Rabi model: bounds on ⟨a†a⟩

A doublet (σz = ±1, σ₊ = σ₋† = |↑⟩⟨↓|) couples to an untruncated oscillator a. In units of a's quantum,
H = a†a + 1.5σz + 1.5(a + a†)(σ₊ + σ₋).
Enclose ⟨a†a⟩ in the lowest of the states that H connects to |0,↓⟩ (no quanta).

Bounds are rounded outwards (lower ones down, upper ones up), and pivots are rounded down. Widths come from the printed numbers.

aσ₊ annihilates |0,↓⟩, and a†σ₊ and a†σ₋ alternately generate |0,↓⟩, |1,↑⟩, |2,↓⟩, |3,↑⟩, |4,↓⟩, …. In this chain d(n) = ⟨n|H|n⟩ and β(n) = ⟨n−1|H|n⟩², counting sites from 0.
|2j,↓⟩: d(2j) = 2j − 1.5, β(2j) = 2.25(2j).
|2j+1,↑⟩: d(2j+1) = (2j+1) + 1.5 = 2j + 2.5, β(2j+1) = 2.25(2j+1).
Thus d = −1.5, 2.5, 0.5, 4.5, 2.5, 6.5, 4.5, 8.5, … and β = 0, 2.25, 4.5, 6.75, 9, 11.25, 13.5, 15.75, ….

The lowest state is a trial state for H + εa†a, whose lowest level therefore obeys E(ε) ≤ E(0) + ε⟨a†a⟩. So E(0) is needed from above, and E(±ε) from below. The state ψ = (100, −71, 99, −59, 53, −27, 19, −9, 5, −2, 1) has Σψ² = 32333 and Σdψ² = −15000 + 12602.5 + 4900.5 + 15664.5 + 7022.5 + 4738.5 + 1624.5 + 688.5 + 162.5 + 42 + 8.5 = 32454.5, and the links subtract 2(7100√2.25 + 7029√4.5 + 5841√6.75 + 3127√9 + 1431√11.25 + 513√13.5 + 171√15.75 + 45√18 + 10√20.25 + 2√22.5) ≥ 115451.5, so ⟨H⟩ ≤ (32454.5 − 115451.5)/32333 ≤ −2.5669. Its own value of a†a, (5041 + 19602 + 10443 + 11236 + 3645 + 2166 + 567 + 200 + 36 + 10)/32333 ≈ 1.64, is no bound.

For ε = 0.05, d(2j) = 2.1j − 1.5 and d(2j+1) = 2.1j + 2.55. For any weight q > 0, a link can lower the energy by at most qψ(n)² + (β/q)ψ(n−1)², by a completed square. So H ≥ diag R, with R(n) = d(n) − q(n) − β(n+1)/q(n+1) and q(0) = 0. The weights q(2j) = 0.625(2j) and q(2j+1) = 0.75(2j+1) give
R(2j) = 2.1j − 1.5 − 0.625(2j) − 3 = 0.85j − 4.5,
R(2j+1) = 2.1j + 2.55 − 0.75(2j+1) − 3.6 = 0.6j − 1.8.
Beyond site 10, R(n) ≥ R(12) = 0.6 ≥ x = −2.4916, so there the pivots of H − x, eliminated inwards by p(n) = d(n) − x − β(n+1)/p(n+1), are at least q(n). From q(11) = 8.25, rounding down:
p(10): 11.4916 − 24.75/8.25 → 8.4916
p(9): 13.4416 − 22.5/8.4916 → 10.7919
p(8): 9.3916 − 20.25/10.7919 → 7.5151
p(7): 11.3416 − 18/7.5151 → 8.9464
p(6): 7.2916 − 15.75/8.9464 → 5.5311
p(5): 9.2416 − 13.5/5.5311 → 6.8008
p(4): 5.1916 − 11.25/6.8008 → 3.5373
p(3): 7.1416 − 9/3.5373 → 4.5972
p(2): 3.0916 − 6.75/4.5972 → 1.6233
p(1): 5.0416 − 4.5/1.6233 → 2.2694
p(0): 0.9916 − 2.25/2.2694 → 0.0001
All are positive, so E(0.05) ≥ −2.4916.

For ε = −0.05, d(2j) = 1.9j − 1.5 and d(2j+1) = 1.9j + 2.45. The same q gives R(2j) = 0.65j − 4.5 and R(2j+1) = 0.4j − 1.9. Beyond site 10, R(n) ≥ R(12) = −0.6 ≥ x = −2.6569, and from q(11) = 8.25:
p(10): 10.6569 − 24.75/8.25 → 7.6569
p(9): 12.7069 − 22.5/7.6569 → 9.7683
p(8): 8.7569 − 20.25/9.7683 → 6.6838
p(7): 10.8069 − 18/6.6838 → 8.1138
p(6): 6.8569 − 15.75/8.1138 → 4.9157
p(5): 8.9069 − 13.5/4.9157 → 6.1605
p(4): 4.9569 − 11.25/6.1605 → 3.1307
p(3): 7.0069 − 9/3.1307 → 4.1321
p(2): 3.0569 − 6.75/4.1321 → 1.4233
p(1): 5.1069 − 4.5/1.4233 → 1.9452
p(0): 1.1569 − 2.25/1.9452 → 0.0002
So E(−0.05) ≥ −2.6569.

Hence ⟨a†a⟩ ≥ (−2.4916 + 2.5669)/0.05 = 1.506 and ⟨a†a⟩ ≤ (−2.5669 + 2.6569)/0.05 = 1.8. With more digits in the energies, and ⟨a†a⟩ ≈ 1.64 as the scale:
last site kept | ε | lower | upper | width/⟨a†a⟩
5 | ±0.1 | 0.83 | 3.20 | 1.4
5 | ±0.01 | −5.2 | 8.7 | 8.5
5 | ±0.001 | −67 | 71 | 84
10 | ±0.1 | 1.39 | 1.96 | 0.35
10 | ±0.01 | 1.605 | 1.686 | 0.049
10 | ±0.001 | 1.52 | 1.77 | 0.15
17 | ±0.1 | 1.39 | 1.96 | 0.35
17 | ±0.01 | 1.616 | 1.673 | 0.035
17 | ±0.001 | 1.6418 | 1.6475 | 0.0035

The curvature −E″(0) ≈ 5.6 adds about 5.6|ε| to the width at small ε, while errors in the energies are divided by |ε|. From the row with last site 17 and ε = ±0.001, 1.6418 ≤ ⟨a†a⟩ ≤ 1.6475.